Bosons with frustrated hopping on the face-centred cubic lattice at fixed chemical potential: moment bootstrap

Each site of the infinite face-centred cubic lattice holds any number of bosons, n = b†b. A site has 12 neighbours.
H = Σ_⟨ij⟩ (b_i†b_j + h.c.) + 4 Σ n_i(n_i − 1).
Bound e, the lowest energy per site over all particle numbers.

Bounds and proved ranges are rounded outwards (lower ends down, upper ends up). Gaps come from the rounded bounds.

For a first lower bound, dropping (b_i + b_j)†(b_i + b_j) ≥ 0 from every bond leaves 4n(n − 1) − 12n on each site. For n = 0, 1, 2, … this convex function starts 0, −12, −16, −12, 0, so e ≥ −16.

Trial states give the upper bounds −1.68 from a mean-field product with ⟨n⟩ = 0.78 and |⟨b⟩| = 0.80; −1.73 from a product of clusters of 4 sites.

The bootstrap works with the moments of a large periodic lattice's ground state, which stays a ground state when averaged over the space group, complex conjugation and the global phase. Let 1 be a neighbour of site 0, and average over the choices. Then
e = 4⟨b†²b²⟩ + 12⟨b₀†b₁⟩.
Minimizing this under constraints that the ground state obeys gives a lower bound. For any operators O, the matrix ⟨O†O′⟩ is positive (positivity), and ⟨[H, O]⟩ = 0 (stationarity). As no O can lower the energy, the matrix G(O, O′) = ½⟨O†[H, O′] + O′†[H, O]⟩ is positive too (stability). For example,
G(b, b) = −8⟨b†²b²⟩ − 12⟨b₀†b₁⟩
G(b†, b†) = 16⟨n⟩ + 8⟨b†²b²⟩ + 12⟨b₀†b₁⟩
G(n, n) = −12⟨b₀†b₁⟩
G(b², b²) = −8⟨b†²b²⟩ − 16⟨b†³b³⟩ − 24⟨b₀†²b₀b₁⟩
G(b†b², b†b²) = −8⟨b†²b²⟩ − 24⟨b†³b³⟩ − 8⟨b†⁴b⁴⟩ − 24⟨b₀†²b₀b₁⟩ − 12⟨b₀†³b₀²b₁⟩
G(b†², b†²) = 16 + 128⟨n⟩ + 104⟨b†²b²⟩ + 16⟨b†³b³⟩ + 48⟨b₀†b₁⟩ + 24⟨b₀†²b₀b₁⟩
G(b, b†b²) = −8⟨b†²b²⟩ − 8⟨b†³b³⟩ − 12⟨b₀†²b₀b₁⟩

The first rung is positivity for the operators 1, b₀², b₀³, and b, b† and n on site 0 and its 12 neighbours. Later rungs add stationarity and stability, which grow with the moments in use, and these groups of operators with their adjoints (not counting any that the first rung has):
hops (24 operators): b_i†b_j, n_j on bonds at site 0
cubics (122 operators): b_i, n_i b_i, n_i b_j, b_i†b_j² on the hops' bonds
pairs (49 operators): b_i², b_i b_j there
quartics (73 operators): b_i†²b_i², b_i†²b_i b_j, n_i n_j there
integers: ⟨O†(n₀ − m)(n₀ − m − 1)O′⟩ is positive, for m = 0…3 and O of degree 2 or less
Each dual certificate is checked in interval arithmetic. Its residual is controlled by a priori bounds ⟨b†ᵏbᵏ⟩ ≤ 2.5, 3.8, 7.3, 16, … for k = 1, 2, …, which follow from G(bᵏ, bᵏ) ≥ 0.

Each row keeps the earlier constraints. Where there was a choice, the first column shows the gap that each candidate would leave, and the best was taken. Gaps to −1.73 are relative to the size of the best trial state's hopping energy, which is 2.57.
gap if added | added | moments | largest matrix | e ≥ | gap | seconds (other candidates excluded)
– | first rung | 11 | 14 | −4.01 | 89% | 0.04
– | stationarity and stability | 19 | 14 | −4.01 | 89% | 0.03
hops 46%, cubics 42%, pairs 89%, quartics 89%, integers 89% | cubics | 88 | 74 | −2.82 | 42% | 0.3
hops 35%, pairs 41%, quartics 40%, integers 35% | hops | 155 | 74 | −2.63 | 35% | 0.5
pairs 35%, quartics 29%, integers 35%* | quartics | 913 | 111 | −2.48 | 29% | 20
pairs 29%, integers 29% | integers | 913 | 111 | −2.47 | 29% | 18
– | pairs | 913 | 111 | −2.46 | 28% | 24
The last rung has 40 stationarity equations. Its gap is 47% without stability, 35%* without quartics, 34% without hops, 30% without cubics, 29% without integers, 29% without stationarity and 29% without pairs. An asterisk means that the solver stalled short of the optimum, and the entry is the best that was certified with those constraints or some of them.

Some optimal moments of the first and last rungs follow. They are uncertified, and quantities at an optimum use their unrounded values. Extremizing a moment on the last rung, with the energy held below the best trial state's, proves a range for it. A dash marks a first-rung moment that isn't in e, or a range that wasn't calculated.
moment | first rung | last rung | proved range
⟨n⟩ | 1.00 | 0.88 | 0.52 to 1.12
⟨b†²b²⟩ | 0.00 | 0.16 | 0.01 to 0.41
⟨b₀†b₁⟩ | −0.33 | −0.26 | −0.32 to −0.14
⟨n₀n₁⟩ | – | 0.750 | –
⟨b†³b³⟩ | – | 0.021 | –
At the last optimum, G(b, b†b²)² ≤ G(b, b) G(b†b², b†b²) reads 0.193² ≤ 1.81 × 0.936. The bounds leave open whether the density is exactly 1. In all, −2.46 ≤ e ≤ −1.73. Fitted to the last rung's moments, the operator A ≈ b₀ + 0.69n₀b₀ + 0.25 Σ_j b_j + 0.001n₀ Σ_j b_j + 0.16 Σ_j n_j b_j has ⟨A†A⟩ = 4.0×10⁻⁸ before rounding, against 0.88 for its first term alone, so its square is a nearly tight constraint.

With stationarity, stability, cubics, hops and quartics added, at other chemical potentials:
coefficient of Σ n | e ≥ | trial state's e | ⟨n⟩
2 | −0.97 | −0.47 | 0.23 to 0.88
−2 | −4.43 | −3.57 | 0.72 to 1.39
−4 | −6.90 | −5.94 | 0.96 to 1.65